Is there a gap in a qutrit chain with the moves 01 ↔ 10 and 02 ↔ 20?

Each site of an infinite chain has the states |0⟩, |1⟩, |2⟩, and H = Σhᵢ, where hᵢ acts on 2 consecutive sites as P₁ + P₂ + P₃, with orthogonal projectors on
P₁: 3|01⟩ − |10⟩
P₂: |02⟩ − 2|20⟩
P₃: |22⟩
Bound Δ, the infimum of the positive spectrum over all finite defects and domain walls between zero-energy states.

All bounds are rounded outwards (lower ones down, upper ones up). The percentage width comes from the printed bounds, as does the factor after “at least”, which is rounded down.

The moves conserve the counts N(1) and N(2). Up to period 3, the repeating patterns on which no term acts are 0, 1, 12 and 112.

Upper bounds. H maps a finite defect in such patterns only to other shapes and positions of it, and any positive level among these is at least Δ (z is the Bloch phase per step, tried at ±1). A search of hundreds of defects for low levels gave these examples:
- …000 1 000… only hops, in steps of 1. On it 10H = 10 − 3z − 3z⁻¹. At z = 1 this is 2/5.
- …000 2 000… only hops, in steps of 1. On it 5H = 5 − 2z − 2z⁻¹. At z = 1 this is 1/5.
- …1212 0 1212… and …2121 0 2121… form a closed class, which travels in steps of 2. On it 10H = [[17,−4−3z⁻¹], [−4−3z,3]]. At z = 1 the lowest level is (10 − 7√2)/10 ≤ 0.0100506.

On 3 sites, h₁+h₂ splits the strings on which it acts into connected classes:
001 010 100 (and 1 more with this spectrum): [[9,−3,0], [−3,10,−3], [0,−3,1]]/10, eigenvalues 0, 7/10, 13/10
002 020 200: [[1,−2,0], [−2,5,−2], [0,−2,4]]/5, eigenvalues 0, 3/5, 7/5
012 102 120: [[9,−3,0], [−3,3,−4], [0,−4,8]]/10, characteristic polynomial x(50x² − 100x + 49), eigenvalues 0, (10 − √2)/10, (10 + √2)/10
021 201 210: [[2,−4,0], [−4,17,−3], [0,−3,1]]/10, characteristic polynomial x(25x² − 50x + 7), eigenvalues 0, (5 − 3√2)/5, (5 + 3√2)/5
022 202 220: [[6,−2,0], [−2,5,−2], [0,−2,9]]/5, eigenvalues 3/5, 7/5, 2
122 (and 1 more with this spectrum): 1
222: 2

Lower bounds. Let εₘ be the least nonzero level of m consecutive terms with open ends. Terms more than 1 apart commute, so their products are ≥ 0, and ‖h‖ ≤ 1. Squaring the block and adding its translates, as Knabe did, then gives Δ ≥ (mεₘ − 1)/(m − 1), which no length below makes positive. More flexibly, a semidefinite program makes Σᵢⱼhᵢhⱼ/(m − |i − j|) − γΣhᵢ/m + Y⊗1 − 1⊗Y ≥ 0 on the block, where Y acts on the excited states of m − 1 terms, within each class of strings that they connect. Over all translates Y cancels and only distant products are missing, so H² ≥ γH and Δ ≥ γ.
m | largest matrix | εₘ ≥ | in the class of | unknowns in Y | γ | seconds
2 | 3 | 0.1514 | 021 | 3 | none | 0.01
3 | 6 | 0.0842 | 0021 | 24 | 0.00967 | 0.06
4 | 10 | 0.0548 | 00021 | 146 | 0.0100504 | 0.2
5 | 20 | 0.0399 | 000021 | – | not run | 0.06
6 | 35 | 0.0314 | 0000021 | – | not run | 0.1
7 | 70 | 0.0263 | 00000021 | – | not run | 0.4

What mattered at m = 4. Each version of that inequality is limited by a worst block state (uncertified), whose products at distance 0, 1, … add up to about the best γ, in units of its energy. With Y = 0 it has 16, 39, 34, 11% of its energy on successive terms, whereas Y forces equal shares.
version | % of its energy in the leading parts of h | products by distance | γ
Y = 0 | P₂: 51, P₁: 49 | 1.000, −1.262, 0.004, 0.0001 | none
no products beyond distance 1 | P₂: 57, P₁: 43 | 1.0000, −0.9997 | 0.000277
full | P₁: 50, P₂: 50 | 1.0000, −0.9899, ≈0, ≈0 | 0.0100504

So 0.0100504 ≤ Δ ≤ 0.0100506, a width of 0.0020% of the upper bound. The level ε₇ exceeds Δ by a factor of at least 2.6.